Limits on short-range order in an alloy on the square lattice

The infinite square lattice consists of the integer points (x, y), with metric R² = x² + y². A fraction θ of the sites hold solute atoms (n = 1), and the rest host atoms (n = 0). Each symmetry class of pairs has a mean P = ⟨nᵢnⱼ⟩ and a Warren–Cowley parameter α = (P − θ²)/(θ − θ²).

class | R² | example | pairs per site
1 | 1 | (0,0) to (1,0) | 2
2 | 2 | (0,0) to (1,1) | 2
5 | 8 | (0,0) to (2,2) | 2

Bound α₅ from both sides, over all arrangements with (θ, α₁, α₂) = (1/4, 0.4, 0.8), (1/2, 0.35, −0.1) or (1/4, 0.25, 0.2).

An inequality that holds in every state of a small cluster can be averaged over all the cluster's symmetry images. That makes it a linear constraint on the moments (θ, P₁, P₂, P₅) in any configuration, periodic or not. Below, a, b, c, … are the values on a cluster's sites, in order, and brackets give the classes of their pairs. Coexisting domains of periodic structures attain any weighted mean of their moments.

For (1/4, 0.4, 0.8), P = (1 + 3α)/16.
Trivially P₁ ≥ 0, so α₁ ≥ −1/3. Let I be the pure host, with moments (0, 0, 0, 0). Let II be solute atoms only where 3x + 2y ≡ 0, 1 mod 6 (6-site cell), with moments (1/3, 0, 1/6, 0). The mixture (1/4) I + (3/4) II attains it.
On the pair a (0,0), b (1,0) [in class 1], L₁ = ⟨b(1−a)⟩ = θ − P₁ ≥ 0.
P₁ = θ − L₁ ≤ 1/4, so α₁ ≤ 1. Let III be the pure solute, with moments (1, 1, 1, 1). The mixture (3/4) I + (1/4) III attains it.

Now fix α₁ = 0.4, so that P₁ = 11/80.
On the right triangle a (0,0), b (1,0), c (0,1) [ab, ac in class 1; bc in 2], the integer N = b+c−a has ⟨N⟩ = θ and ⟨N²⟩ = 3θ − 4P₁ + 2P₂, so N(N−1) ≥ 0 gives L₂ = θ − 2P₁ + P₂ ≥ 0.
P₂ = 2P₁ + L₂ − θ ≥ 1/40, so α₂ ≥ −1/5. Let IV be solute atoms only where y ≡ 0 mod 2 (2-site cell), with moments (1/2, 1/4, 0, 1/2). The mixture (21/40) I + (9/20) IV + (1/40) III attains it.
On (0,0), (1,1) [in class 2], L₃ = ⟨a(1−b)⟩ = θ − P₂ ≥ 0.
P₂ = θ − L₃ ≤ 1/4, so α₂ ≤ 1. Let V be solute atoms only where x + y ≡ 0 mod 2 (2-site √2×√2 cell), with moments (1/2, 0, 1/2, 1/2). The mixture (51/80) I + (9/40) V + (11/80) III attains it.

Now fix α₂ = 0.8, so that P₁ = 11/80 and P₂ = 17/80.
On (0,0), (1,1), (2,2) [ab, bc in 2; ac in 5], (a−b+c)(a−b+c−1) ≥ 0 gives L₄ = θ − 2P₂ + P₅ ≥ 0.
P₅ = 2P₂ + L₄ − θ ≥ 7/40, so α₅ ≥ 3/5. The mixture (9/16) I + (9/40) II + (3/40) V + (11/80) III attains it.
On (0,0), (2,2) [in class 5], L₅ = ⟨a(1−b)⟩ = θ − P₅ ≥ 0.
P₅ = θ − L₅ ≤ 1/4, so α₅ ≤ 1. The mixture (99/160) I + (3/16) V + (3/40) IV + (19/160) III attains it. These bounds on α₅ span 30% of a lone pair's range, −1/3 to 1. They rule out α₅ = 0.

For (1/2, 0.35, −0.1), P = (1 + α)/4, so P₁ = 27/80 and P₂ = 9/40.
On the sites of L₄, (a+b+c−1)(a+b+c−2) ≥ 0 gives L₆ = 1 − 3θ + 2P₂ + P₅ ≥ 0.
P₅ = 3θ + L₆ − 1 − 2P₂ ≥ 1/20, so α₅ ≥ −4/5. Let VI be solute atoms only where x + 2y ≡ 0, 1 mod 4 (4-site cell), with moments (1/2, 1/8, 1/4, 0). Let VII be solute atoms only where y ≡ 0, 1 mod 4 (4-site cell), with moments (1/2, 3/8, 1/4, 0). The mixture (1/10) VI + (1/10) IV + (4/5) VII attains it.
P₅ = θ − L₅ ≤ 1/2, so α₅ ≤ 1. The mixture (1/5) I + (1/20) V + (11/20) IV + (1/5) III attains it. These bounds on α₅ span 90% of a lone pair's range, −1 to 1.

For (1/4, 0.25, 0.2), P = (1 + 3α)/16, so P₁ = 7/64 and P₂ = 1/10.
Trivially P₅ ≥ 0, so α₅ ≥ −1/3. Let VIII be solute atoms only where 3x + y ≡ 0, 1 mod 6 (6-site cell), with moments (1/3, 1/12, 0, 0). The mixture (91/240) I + (17/80) II + (3/20) VIII + (31/120) VII attains it.
P₅ = θ − L₅ ≤ 1/4, so α₅ ≤ 1. The mixture (171/320) I + (21/160) V + (3/10) IV + (11/320) III attains it. These bounds on α₅ span 100% of a lone pair's range, −1/3 to 1.

The searches whose results were kept took under 0.01 s, with candidate clusters and inequalities already listed.